6 particles with the Gaussian core exp(−2r²) in a periodic 2D cell

6 identical classical particles lie in a periodic cell of area 6, which is a 1 : 3 rectangle. They and their images interact by v(r) = exp(−2r²). Enclose e₀, the least value of the energy per particle e.

Bounds, including those on the frustration, are rounded outwards (lower ones down, upper ones up). Gaps come from the printed bounds.

The edges are 1.414, 4.243, and the wave exp(2πik·x) with indices (n₁ n₂) has k² = q/18, where q = 9n₁² + n₂². Take Ewald's split v = s + w with w = v and s = 0, as this Gaussian is wide, and let a hat denote the Fourier transform. Then e = b + ½ Σ s(r) + ½ Σ m ŵ(k). The first sum is over a particle's partners and images, averaged over particles, and the second over k ≠ 0, with m = |Σ exp(2πik·x)|²/36. The constant is b = [ŵ(0) − w(0)]/2 = 0.2853981634. Both sums are nonnegative, so e₀ ≥ 0.2853.

A Bravais lattice fits if its reciprocal basis has integer indices with determinant ±6. The best found are:
basis | q | first three r (partners) | ½ Σ m ŵ | e, at most
(1 3) (1 −3) | 18, 18 | 1 (4), 1.414 (4), 2 (4) | 0.022756470 | 0.308154634
(1 2) (1 −4) | 13, 25 | 0.85 (2), 1.179 (2), 1.414 (2) | 0.0463 | 0.3317
(1 1) (1 −5) | 10, 34 | 0.745 (2), 1.374 (2), 1.414 (2) | 0.10152 | 0.3870
(0 3) (2 1) | 9, 37 | 0.707 (2), 1.414 (2), 1.434 (2) | 0.133 | 0.419
None of 304 numerical descents beats the first.

Following Delsarte and Yudin, move a function g(x) = Σ g_k cos(2πk·x)/6 from the first sum to the second. Both stay nonnegative if g lies below s summed over images and g_k ≥ −ŵ(k), and the bound rises by [g₀ − g(0)]/2. Linear programs find g, and Taylor bounds on boxes prove the inequality. Gaps are relative to the 0.0228 between b and the upper bound. Unused waves have g_k = 0, so their ½ Σ m ŵ is dropped, which is listed for the best trial on the same scale. The relaxed (dual) optimum can give an unused wave an impossible m ≤ −0.002, and the first with k² < 5.5 is named.
q up to | waves | lower bound | gap | dropped | violated | seconds
4 | 4 | no gain | – | 100% | – | 0.04
10 | 12 | no gain | – | 100% | m(1 5) = −0.062 | 0.04
18 | 22 | 0.307985 | 0.74% | 0.71% | m(1 5) = −0.067 | 0.2 (second of two passes)
40 | 44 | 0.308154603 | 0.00014% | under 0.1% | – | 0.1 (second of two passes)
So 0.308154603 ≤ e₀ ≤ 0.308154634. The smallest gaps also reflect the solver's tolerance, which tightens from row to row.

Some waves of the best certificate, with m averaged over those related by symmetry (uncertified; 0 means zero within the solvers' tolerance):
indices | number | q | k | ŵ | ŵ + g_k | m, relaxed | m, trial
(0 1) | 2 | 1 | 0.236 | 1.19 | 1.02 | 0 | 0
(0 2) | 2 | 4 | 0.471 | 0.525 | 0.418 | 0 | 0
(0 3) | 2 | 9 | 0.707 | 0.133 | 0.0889 | 0 | 0
(1 0) | 2 | 9 | 0.707 | 0.133 | 0.0441 | 0 | 0
(1 1) | 4 | 10 | 0.745 | 0.101 | 0.0272 | 0 | 0
(1 2) | 4 | 13 | 0.850 | 0.0445 | 2.1×10⁻⁵ | 0 | 0
(0 4) | 2 | 16 | 0.943 | 0.0195 | 0.00540 | 0 | 0
(1 3) | 4 | 18 | 1.000 | 0.0113 | 0 | 1 | 1
(0 5) | 2 | 25 | 1.179 | 0.00166 | 1.1×10⁻⁵ | 0 | 0
(1 4) | 4 | 25 | 1.179 | 0.00166 | 1.0×10⁻⁵ | 0 | 0

The infinite triangular crystal has e = 0.301193943. This cell provably frustrates it, by between 0.00696 and 0.00697 per particle.